Raising a 2-RDM bound without knowing the answer: 7 electrons in 6 orbitals of CoO at 2.55 Å

CoO, with its nuclei 2.55 Å apart along z. We keep 7 electrons in 6 localized ROHF/def2-SVP orbitals of the doublet, and freeze the other 28. Filled in the mean field: 1 = dxy(Co), 2 = px(O), 3 = σ(Co–O). Half filled: 4 = dyz(Co). Empty: 5 = σ*(Co–O), 6 = d(Co).

H = Σ h_pq E_pq + ½ Σ (pq|rs)(E_pq E_rs − δ_qr E_ps), where E_pq = a_p†a_q + b_p†b_q, and a and b annihilate up and down electrons. Our bounds are for this finite model, defined by these rounded integrals, with h_pq = h_qp, (pq|rs) = (qp|rs) = (rs|pq) and all others zero. All energies are in millihartree.
h11 = −3674, h22 = −2416, h33 = −2222, h44 = −3604, h55 = −2374, h66 = −3587, h35 = 173, h36 = 49, h56 = 23
(11|11) = 976, (11|22) = 202, (11|33) = 368, (11|44) = 902, (11|55) = 233, (11|66) = 899, (22|22) = 786, (22|33) = 268, (22|44) = 206, (22|55) = 644, (22|66) = 203, (33|33) = 294, (33|44) = 370, (33|55) = 283, (33|66) = 367, (44|44) = 980, (44|55) = 237, (44|66) = 868, (55|55) = 652, (55|66) = 234, (66|66) = 925
(13|13) = 6, (14|14) = 38, (15|15) = 1, (16|16) = 25, (23|23) = 6, (25|25) = 34, (34|34) = 6, (35|35) = 79, (36|36) = 8, (45|45) = 1, (46|46) = 43, (56|56) = 2
(11|35) = 58, (11|36) = −12, (11|56) = −11, (22|35) = −175, (22|36) = −3, (22|56) = −1, (33|35) = −3, (33|36) = −4, (33|56) = −2, (44|35) = 56, (44|36) = −16, (44|56) = −12, (55|35) = −170, (55|36) = −4, (55|56) = −2, (66|35) = 56, (66|36) = −13, (66|56) = −12
(13|15) = 3, (13|16) = −1, (15|16) = −1, (23|25) = −13, (34|45) = 2, (34|46) = −2, (35|36) = 1, (36|56) = 3, (45|46) = −1

We want a good lower bound on the energy E of the lowest doublet, and will compare with a trial state only at the end. The variational 2-RDM (two-electron reduced density matrix) lower bound, or bootstrap, is a semidefinite program. Its unknowns are the one- and two-body moments (expectation values), and it minimizes ⟨H⟩ under conditions that the true state meets. The moments that it finds, the minimizer, need not be those of any state. They can be taken real, and averaged over spin rotations and the changes of orbitals' signs that leave H unchanged. For an open shell, averaging over rotations makes the program smaller but the bound weaker. We start with the sum rules ⟨N⟩ = 7, ⟨E_pq N⟩ = 7⟨E_pq⟩ and ⟨S²⟩ = ¾, and with ⟨O†O⟩ ≥ 0 for every O that removes two electrons (the P condition), adds two (Q) or moves one (G). At each step we try further conditions, going on to larger ones, up to a limit, if none gains much. We shortlist them by their results, and from that list keep the cheapest that gains at least nine tenths as much as the best.

For orbital 1, say, α1 = a1†a1, β1 = b1†b1, α1′ = 1 − α1, n1 = E11, m1 = 2 − n1, q1 = n1 − 1, S1 is its spin, and s1 projects on single occupation. Numbers are computed in floating point unless they are called proved. Proved bounds are rounded outwards. Unproved energies and gains can be off by 1 in their last digit, as we round them so that they add up. Working uses the printed numbers, an expectation value given without working uses the unrounded moments, and a 0 may be a small number rounded.

Step 1. P, Q and G give −12117.363. We show a few of the moments, rounded, in units of 10⁻⁴.
moment | meaning | minimizer
m3 | holes in σ(Co–O) | 2957
q2 | excess electrons in px(O) | 1473
q1 | excess electrons in dxy(Co) | 1193
q2m3 | excess electrons in px(O) times holes in σ(Co–O) | 1540
m3q6 | holes in σ(Co–O) times excess electrons in d(Co) | 1250
m3q5 | holes in σ(Co–O) times excess electrons in σ*(Co–O) | 861
S4·S5 | spin correlation of dyz(Co) and σ*(Co–O) | −5665
S1·S2 | spin correlation of dxy(Co) and px(O) | −5088
S2·S6 | spin correlation of px(O) and d(Co) | −4486
E53 | an electron from σ(Co–O) to σ*(Co–O) | −2034
E53² | a pair from σ(Co–O) to σ*(Co–O) | −1758
E65 | an electron from σ*(Co–O) to d(Co) | 1240

Erdahl's T1 condition is ⟨O†O + OO†⟩ ≥ 0 for any sum O of products of three annihilators. The three-body terms cancel. T2 is like T1, but for products of a creator followed by two annihilators. The negative eigenvalues of the whole T1 matrix, over spin orbitals, add up to −9491 in those units, with most weight on products of the orbitals 345 (17%), 145 (16%), 125 (14%) and 235 (10%). Those of T2 add up to −58316, led by 2†12 (5%), 2†26 (5%), 5†45 (5%) and 2†24 (4%).

To find the numbered tests, we scan thousands of simple inequalities at the minimizer, and pick a few that it breaks, favouring short ones with a large estimated gain.

(1) The spin of px(O) can't pair fully with dxy(Co), dyz(Co) and d(Co) at once. They have spin j ≤ 3/2, and its product with a spin ½ is at least −(j + 1)/2. So S2·(S1 + S4 + S6) ≥ −(5/4) s2.
⟨(5/4) s2 + S1·S2 + S2·S4 + S2·S6⟩ = (5/4)(8507) + (−5088) + (−3460) + (−4486) ≈ −2400, which is impossible.

(2) X = q1 + q6, the electrons in dxy(Co) and d(Co) less 2, takes integer values, so X² ≥ X.
⟨X⟩ = ⟨q1 + q6⟩ = 1193 + 1086 = 2279
⟨X²⟩ = ⟨2 − s1 − s6 + 2 q1q6⟩ = 20000 − 8805 − 8874 + 2(−682) = 957
⟨½X(X − 1)⟩ = ½(957) − ½(2279) = −661, which is impossible.

Braces limit O to some orbitals. Three sets in braces give the orbitals for each of O's three factors. Doublet or quartet limits O to that spin. We can ask that a few orbitals have a positive reduced density matrix, with only the electron numbers and spins that the other orbitals can complete. Its higher moments are new unknowns, shared with any other condition on those orbitals.
A condition's cost is its number of Lagrange multipliers: one for an equation or inequality, and r(r + 1)/2 for each spin block with r rows, which makes 2034 for P, Q and G. Its least eigenvalue is that of its matrix at the current minimizer, in the moments' units, with a row for each distinct product of operators. Its gain is the rise in the bound when we add it and solve again. A density matrix has a row for each allowed state. Higher moments are chosen to make the least eigenvalue as large as possible, even where kept conditions share them.
To search for good orbitals for a type of condition, we estimate the gains of many choices, solve with up to three of the most promising, and list the best. Other candidates may just take the orbitals of a numbered test. In all we solve with 13 conditions, and list 6.
condition | cost | least eigenvalue | gain
(1) alone | 1 | – | 0.548
density matrix of {1,6} | 15 | −83 | 1.481
quartet T2 on {3,5,6} | 45 | −128 | 0.221
density matrix of {2,3,5} | 104 | −40 | 5.131
T1 on {3,5}{4,5}{1,2,4} | 218 | −811 | 0.300
T1 on {2,3,5,6} | 220 | −522 | 0.471
We keep the density matrix of {2,3,5}, and the bound rises to −12112.232.

Step 2. The unit is now 10⁻³. From here on we mostly pick moments that have changed a lot, or that a test below depends on.
moment | meaning | last minimizer | minimizer
S1·S5 | spin correlation of dxy(Co) and σ*(Co–O) | −121 | −469
S2·S4 | spin correlation of px(O) and dyz(Co) | −346 | −626
S2·S6 | spin correlation of px(O) and d(Co) | −449 | −559
S4·S5 | spin correlation of dyz(Co) and σ*(Co–O) | −566 | −117
E23E25 | electrons from σ(Co–O) to px(O) and from σ*(Co–O) to px(O) | −18 | 0

The negative eigenvalues of T1 add up to −816, led by 246 (31%), 245 (22%), 145 (13%) and 124 (12%). Those of T2 add up to −5335, led by 2†24 (9%), 2†26 (9%), 2†12 (7%) and 6†24 (5%).

(3) X = β4 + β6 − α2 takes integer values, so X(X − 1) ≥ 0.
⟨½X(X − 1)⟩ = ⟨α2 − α2β4 − α2β6 + β4β6⟩ = 500 − 459 − 439 + 335 = −63, which is impossible.

We solve with 28 conditions, and list 12. From a long list like this one we also drop some at random, but never the best of all.
condition | cost | least eigenvalue | gain
(3) alone | 1 | – | 0.083
density matrix of {1,6} | 15 | −0.06 | 0.008
T2 on {4,5,6}†{2}{5} | 27 | −91 | 0.135
quartet T2 on {2,4,6} | 45 | −101 | 0.086
density matrix of {2,4,6} | 104 | −6.5 | 0.093
density matrix of {2,4,5} | 104 | −11 | 0.094
density matrices of {2,4,5}, {2,4,6} and {2,5,6} | 312 | −11 | 0.199
T2 on {2,4,5}†{2,6}{2,4,5} | 681 | −129 | 0.183
T1 on {1,2,4,5,6} | 875 | −91 | 0.343
quartet T2 on {1,2,4,5,6} | 1275 | −146 | 0.318
density matrices of {1,2,4,6} and {2,4,5,6} | 1692 | −4.3 | 0.458
all of T1 | 2695 | −93 | 0.437
The last addition has cut the gain of the density matrix of {1,6} from 1.481 to 0.008. We keep the density matrices of {1,2,4,6} and {2,4,5,6}, and the bound rises to −12111.774.

Step 3. The unit is now 10⁻⁵.
moment | meaning | last minimizer | minimizer
s1 | dxy(Co) singly occupied | 99980 | 99968
q1q5 | excess electrons in dxy(Co) times excess electrons in σ*(Co–O) | 16 | 32
S2·S4 | spin correlation of px(O) and dyz(Co) | −62606 | −41805
S4·S5 | spin correlation of dyz(Co) and σ*(Co–O) | −11750 | −39502
E53 | an electron from σ(Co–O) to σ*(Co–O) | 6015 | 6436

The negative eigenvalues of T1 add up to −3792, led by 156 (13%), 566 (10%), 116 (9%) and 556 (9%). Those of T2 add up to −13527, led by 1†56 (5%), 1†55 (4%), 5†16 (4%) and 5†25 (3%).

(4) This tests the amplitude for moving an electron from σ*(Co–O) to d(Co) with the T1 operators u = a1b1a5 and v = a1b1a6, writing (u,v) for ⟨u†v + vu†⟩.
(u,u) = ⟨α1β1α5 + α1′β1′α5′⟩ = ⟨1 − α1 − β1 − α5 + α1β1 + α1α5 + β1α5⟩ = 100000 − 50016 − 50016 − 50066 + 32 + 10506 + 39591 = 31
(v,v) = ⟨α1β1α6 + α1′β1′α6′⟩ = ⟨1 − α1 − β1 − α6 + α1β1 + α1α6 + β1α6⟩ = 100000 − 50016 − 50016 − 50493 + 32 + 33489 + 17004 = 0
(u,v) = ⟨−a6†a5 + a6†a5α1 + a6†a5β1⟩ = −5138 + 1763 + 3016 = −359
For O = u + v, (O,O) = 31 + 0 + 2(−359) = −687, which is impossible.

T2′ extends T2 by letting each of its two squares add its own single annihilators, on any of the same orbitals, to O.
We solve with 12 conditions, and list 9.
condition | cost | least eigenvalue | gain
(4) alone | 1 | – | 0.031
(4) for every choice of orbitals | 60 | – | 0.031
density matrices of {1,4,5}, {1,5,6}, {2,3,6} and {3,5,6} | 416 | −38 | 0.165
density matrix of {1,3,5,6} | 846 | −16 | 0.185
quartet T2 on {1,2,3,4,5} | 1275 | 34 | 0.000
all of T1 | 2695 | −479 | 0.091
quartet T2 | 4095 | −0.27 | 0.000
T2′ on {1,2,3,4,6}†{2,5}{1,4,5,6} | 4458 | −804 | 0.144
T2′ on {1,2,3,5}†{1,2,3,6}{1,2,5,6} | 6073 | −475 | 0.089
We keep the density matrix of {1,3,5,6}, and the bound rises to −12111.589.

We stop here, as the conditions' gains have become small next to their total so far.

How much is still missing? The bound has risen by 5.774, while the sum of T2's negative eigenvalues, in units of 10⁻⁴, has gone from −58316 to −162. But that sum can't see what T2 itself misses, so a small one doesn't mean a small gap. To know, we need an upper bound.
A configuration lists the number of electrons in each orbital. The upper bound comes from a trial state, here the lowest doublet eigenvector, at −12111.505. Its main configurations, with their weights rounded down, are 112111 98.5%, 111121 0.52%, 111112 0.45%, 112102 0.45%. So the gap was 5.858 and is now 0.084, with 99% of it closed.

These three additions cost 2642. Leaving out each addition in turn would lose 0.677, 0.488 and 0.185. For comparison, P, Q and G would leave 4.995 with all of T1 at a cost of 2695, or 0.029 with all of T2′ at a cost of 30201.

For the member of the multiplet with Sz = S, which S₊ annihilates, instead of the average over rotations, P, Q and G alone would cost 5772 and leave an energy gap of 2.624.

For the conditions that we kept, the Lagrange multipliers write H as a constant plus terms with nonnegative expectation values (a sum-of-squares certificate, too long to print). Rounding them and the trial state, checking in exact arithmetic and rounding the result outwards proves −12111.589 ≤ E ≤ −12111.505.
Evaluating the certificate in the trial state shows where the remaining gap is, rounded so as to add up: 0.006 in Q, 0.045 in G, 0.006 in the density matrix of {2,3,5}, 0.014 in the density matrices of {1,2,4,6} and {2,4,5,6} and 0.013 in the density matrix of {1,3,5,6}. The other condition has under 0.001.